Building a superpotential for a spiked oscillator in two dimensions, one function at a time

In the continuum in two dimensions, H = −∇² + V(r) (ħ = 1, mass ½), with V(r) = r² + 0.1/√r. Bound the lowest level E with m = 0 and with |m| = 2 by factorizing H. Errors are relative to the kinetic energy.

Bounds are rounded outwards (lower ones down, upper ones up). Errors come from the printed numbers, unless stated otherwise; those marked "under" are worst cases, rounded up.

For m = 0 and any φ(r), let A = d/dr − 1/(2r) + φ. On reduced radial functions H = A†A + L, where L = V + φ′ + φ/r − φ², so E ≥ inf L (Barta), as A†A ≥ 0. If the solution of Au = 0 has a finite norm and energy, it gives the upper bound ⟨L⟩. Maximizing inf L is a convex problem. Of 34 candidate terms, each step adds the one that does best and can be rounded and proved in interval arithmetic, with near ties going to the shorter formula. A few of the others, picked by rank, are compared with it, using unrounded and uncertified optima. The tables give each step's bounds, L at a few radii, and the time to round and prove the lower bound. Errors are measured from the middle of the node count's interval.

1. Alone, r leaves an error of 2.4%. Using r/√(4 + r²) instead would make it 9.5 times as large, and using r/(4 + r²) instead would make it 17 times as large. With φ = 0.99r, L = 0.1/√r + 1.98 + 0.0199r² ≥ 2.099, tightest at r ≈ 1.1. Here u = √r exp(−0.495r²).
2. Adding r e^(−2r) removes 81% of the error. That gain would be 98% as large with r/(0.25 + r²), under 1% with a constant and under 1% with 1/√r. With φ = 0.993r − 0.07r e^(−2r), L = 0.1/√r + 1.986 + 0.013951r² − 0.14e^(−2r) + 0.14r e^(−2r) + 0.13902r²e^(−2r) − 0.0049r²e^(−4r) ≥ 2.1177, tightest at r ≈ 0.49 and 1.4. Here u = √r exp(−0.4965r² − 0.0175e^(−2r) − 0.035r e^(−2r)).
3. Adding r/(0.04 + r²) removes 49% of the error. That gain would be 93% as large with r/√(0.04 + r²), 1.2% with a constant and under 1% with 1/√r. With φ = 0.9924r − 0.06r e^(−2r) − 0.0024r/(0.04 + r²), L = 0.1/√r + 1.9848 + 0.01514224r² − 0.0048/(0.04 + r²) + 0.00476352r²/(0.04 + r²) + 0.00479424r²/(0.04 + r²)² − 0.12e^(−2r) + 0.12r e^(−2r) + 0.119088r²e^(−2r) − 0.000288r²e^(−2r)/(0.04 + r²) − 0.0036r²e^(−4r) ≥ 2.1199, tightest at r ≈ 0.22 and 1.2.
4. Adding r e^(−0.25r²) removes 52% of the error. That gain would be 95% as large with r e^(−0.5r). With φ = 0.997r − 0.052r e^(−2r) − 0.00277r/(0.04 + r²) − 0.0061r e^(−0.25r²), φ′ = 0.997 + 0.052(2r − 1)e^(−2r) + 0.06925(1 + 5r)(5r − 1)/(1 + 25r²)² + 0.00305(r² − 2)e^(−0.25r²) and L ≥ 2.1211, tightest at r ≈ 0.18, 0.63 and 1.5.

A validated node count gives 2.12221693 < E < 2.12221694, with a kinetic energy near 0.985.
step | lower | error | upper | error | L(0.07) | L(0.41) | L(0.84) | L(1.4) | L(2) | time
1 | 2.099 | 2.4% | 2.12234 | 0.012% | 2.358 | 2.140 | 2.103 | 2.104 | 2.130 | 5 ms
2 | 2.1177 | 0.46% | 2.1222267 | 0.00099% | 2.2514 | 2.1183 | 2.1189 | 2.1178 | 2.1253 | 20 ms
3 | 2.1199 | 0.24% | 2.1222198 | 0.00029% | 2.1716 | 2.1203 | 2.1207 | 2.1207 | 2.1317 | 50 ms
4 | 2.1211 | 0.11% | 2.1222181 | 0.00012% | 2.1669 | 2.1216 | 2.1212 | 2.1212 | 2.1215 | 80 ms

Refitting without one term multiplies the final unrounded error by 290 (r), 7.0 (r e^(−2r)), 4.0 (r/(0.04 + r²)) and 1.9 (r e^(−0.25r²)). At step 4 the dual optimum (uncertified), the lowest-energy distribution that these terms can't rule out, puts probabilities 0.0968, 0.5906 and 0.3126 at r ≈ 0.1769, 0.6591 and 1.554. Its ⟨r⟩ ≈ 0.892 and ⟨V⟩ ≈ 1.14 compare with the true 0.894 and 1.14.

For |m| = 2, L = V + φ′ + 5φ/r − φ².

1. Alone, r leaves an error of 0.15%. Using r/√(25 + r²) instead would make it 25 times as large, and using r/(25 + r²) instead would make it 49 times as large. With φ = 0.997r, L = 0.1/√r + 5.982 + 0.005991r² ≥ 6.0759, tightest at r ≈ 1.8. Here u = r^(5/2) exp(−0.4985r²).
2. Adding r/(1 + r²) removes 95% of the error. That gain would be 97% as large with r e^(−r). With φ = 0.99936r − 0.01142r/(1 + r²), L = 0.1/√r + 5.99616 + 0.0012795904r² − 0.06852/(1 + r²) + 0.0228253824r²/(1 + r²) + 0.0227095836r²/(1 + r²)² ≥ 6.08016, tightest at r ≈ 1.1 and 2.1. Here u = r^(5/2) (1 + r²)^(0.00571) exp(−0.49968r²).
3. Adding r e^(−4r²) removes 50% of the error. That gain would be 39% as large with r/√(0.25 + r²). With φ = 0.99942r − 0.01177r/(1 + r²) − 0.0076r e^(−4r²), L = 0.1/√r + 5.99652 + 0.0011596636r² − 0.07062/(1 + r²) + 0.0235263468r²/(1 + r²) + 0.0234014671r²/(1 + r²)² − 0.0456e^(−4r²) + 0.075991184r²e^(−4r²) − 0.000178904r²e^(−4r²)/(1 + r²) − 0.00005776r²e^(−8r²) ≥ 6.08027, tightest at r ≈ 1.3 and 2.2.

A validated node count gives 6.08037982 < E < 6.08037983, with a kinetic energy near 2.99.
step | lower | error | upper | error | L(0.6) | L(1.2) | L(1.6) | L(2.2) | L(3) | time
1 | 6.0759 | 0.15% | 6.0803847 | 0.00016% | 6.1133 | 6.0819 | 6.0764 | 6.0784 | 6.0937 | 5 ms
2 | 6.08016 | 0.0074% | 6.080379887 | 2.1×10⁻⁶% | 6.08580 | 6.08017 | 6.08025 | 6.08018 | 6.08115 | 30 ms
3 | 6.08027 | 0.0037% | 6.080379828 | under 3×10⁻⁷% | 6.08056 | 6.08028 | 6.08036 | 6.08028 | 6.08091 | 90 ms

At step 2 the dual optimum (uncertified), the lowest-energy distribution that these terms can't rule out, puts probabilities 0.457 and 0.543 at r ≈ 1.14 and 2.11. Its ⟨r⟩ ≈ 1.67 and ⟨V⟩ ≈ 3.09 compare with the true 1.66 and 3.09.

These factorizations alone put the excitation energy between 3.9580 and 3.9593.